The monomer–dimer gas on a two-dimensional net with coordination 3

The infinite net has sites A, B, C and D in each cell (r₁,r₂). The bonds are A–C, A–D, A–D(−1,0), B–B(0,1), B–C, C–D and their translates, where a bare letter means cell 0. Dimers cover bonds, no two sharing a site, with activity z = 1. Bound the pressure p = lim (ln Z)/N per site.

Bounds are rounded outwards (lower ones down, upper ones up). Gaps and percentages come from the printed numbers.

By Heilmann–Lieb the matching polynomial's roots are real, with squares x ≤ 4(3 − 1) = 8. So p is the mean of g(x) = ½ ln(1 + x), whose derivatives alternate in sign. By Godsil, ⟨xᵏ⟩ counts closed walks of length 2k on the tree of self-avoiding paths.

From A or D, the paths of 1, 2, … steps number 3, 6, 10, 18, 34, and the closed walks of 2, 4, … steps 3, 3² + 3×2 = 15, 3³ + 2×3×6 + 3×2² + 10 = 85, then 511 and 3185.
From B, the paths of 1, 2, … steps number 3, 6, 12, 22, 40, and the closed walks of 2, 4, … steps 3, 3² + 3×2 = 15, 3³ + 2×3×6 + 3×2² + 12 = 87, then 541 and 3501.
From C, the paths of 1, 2, … steps number 3, 6, 10, 20, 36, and the closed walks of 2, 4, … steps 3, 3² + 3×2 = 15, 3³ + 2×3×6 + 3×2² + 10 = 85, then 513 and 3221.
With one ring of 3 bonds per cell, the mean first departs from that on the tree of all non-reversing paths at k = 3: 87 − 6×1/4 = 171/2.

For k = 0, 1, …, the moments mₖ = ⟨xᵏ⟩ begin 1, 3, 15, 171/2, 519, 3273, 42369/2, 139751. The means of (8 − x)xᵏ begin 5, 9, 69/2, 165, 879, 9999/2.

A Gauss, Radau or Lobatto rule replaces the spectrum by a few weighted nodes with the same moments up to order K, fixing none, one or both ends of x's range as nodes. The others are the roots of a polynomial that is orthogonal under the weight which vanishes at those ends. The rule integrates a Hermite interpolant of g, whose remainder has one sign, so rules with a node at 0 give lower bounds and the others upper bounds.
K = 1: Lobatto gives (5/8) g(0) + (3/8) g(8), so p ≥ 0.411.
   Gauss gives g(3), so p ≤ 0.694.
K = 2: Radau gives (2/5) g(0) + (3/5) g(5), so p ≥ 0.537.
   Radau gives (25/31) g(9/5) + (6/31) g(8) ≈ 0.415 + 0.213, so p ≤ 0.628.
K = 3: Lobatto gives (61/184) g(0) + (324/575) g(23/6) + (21/200) g(8) ≈ 0 + 0.444 + 0.115, so p ≥ 0.559.
   Gauss, from the roots of 4x² − 27x + 21, gives 0.5757 g((27 − √393)/8) + 0.42434 g((27 + √393)/8) ≈ 0.1843 + 0.4084, so p ≤ 0.593.
K = 4: Radau, from the roots of 14x² − 122x + 211, gives (55/211) g(0) + 0.4256 g((61 − √767)/14) + 0.3137 g((61 + √767)/14) ≈ 0 + 0.2591 + 0.3126, so p ≥ 0.571.
   Radau, from the roots of 122x² − 686x + 393, gives 0.49894 g(0.6474) + 0.44024 g(4.976) + (165/2713) g(8) ≈ 0.1245 + 0.3935 + 0.0668, so p ≤ 0.585.
K = 5: Lobatto, from the roots of 131x² − 986x + 1378, gives 0.2300 g(0) + 0.380374 g(1.85449) + 0.35331 g(5.6722) + 0.03632 g(8) ≈ 0 + 0.19949 + 0.33528 + 0.03990, so p ≥ 0.5746.
   Gauss, from the roots of 10x³ − 106x² + 278x − 99, gives 0.4111 g(0.4210) + 0.3496 g(3.544) + 0.23934 g(6.6350) ≈ 0.0722 + 0.2646 + 0.2433, so p ≤ 0.5801.
K = 6: Radau, from the roots of 121x³ − 1508x² + 5328x − 4595, gives 0.1927 g(0) + 0.31927 g(1.276) + 0.29945 g(4.357) + 0.18856 g(6.830) ≈ 0 + 0.1313 + 0.2513 + 0.1940, so p ≥ 0.5766.
   Radau, from the roots of 5071x³ − 47860x² + 107840x − 31221, gives 0.373338 g(0.338557) + 0.319088 g(2.96399) + 0.285728 g(6.13544) + 0.021846 g(8) ≈ 0.054431 + 0.219732 + 0.280738 + 0.024000, so p ≤ 0.5790.

Gaps are relative to the last row's midpoint, p ≈ 0.578, and some odd K are skipped.
K | p ≥ | p ≤ | gap/p
6 | 0.5766 | 0.5790 | 0.42%
7 | 0.57715 | 0.57815 | 0.17%
8 | 0.57750 | 0.57794 | 0.076%
10 | 0.577668 | 0.577754 | 0.015%
12 | 0.577699 | 0.577717 | 0.0031%
14 | 0.5777052 | 0.5777089 | 0.00064%
16 | 0.57770658 | 0.57770735 | 0.00013%
These rules and 16 exact moments took 0.3 s. The Mayer series begins 3/2 − 15/4 + 57/4 − 519/8 ≈ −52.88, with growing terms. At K = 8, knowing only x ≤ 16 gives p ≤ 0.57805, and having no ceiling p ≤ 0.57815, which multiply the gap by 1.3 and 1.5.

The covered share of the sites is ρ = ⟨zx/(1 + zx)⟩. Its derivatives in x alternate too, and the rules without the top node are Padé approximants. These are the first few.
ρ ≤ 3z/(1 + 3z) = 0.7500
ρ ≥ 3z/(1 + 5z) = 0.5000
ρ ≤ (12z + 21z²)/(4 + 27z + 21z²) ≤ 0.6347
ρ ≥ (42z + 156z²)/(14 + 122z + 211z²) ≥ 0.5706
ρ ≤ (30z + 168z² + 99z³)/(10 + 106z + 278z² + 99z³) ≤ 0.6025
K = 16 gives 0.5923891 ≤ ρ ≤ 0.5923981. The Bethe approximation, which ignores rings, gives p ≈ 0.5816, and that lies 0.67% of p above the upper bound. As z → ∞, the upper rule for ½⟨ln x⟩ puts the entropy of close-packed dimers at most 0.1761 per site, where the Brègman–Kahn–Lovász bound ln(3!)/6 is 0.2987.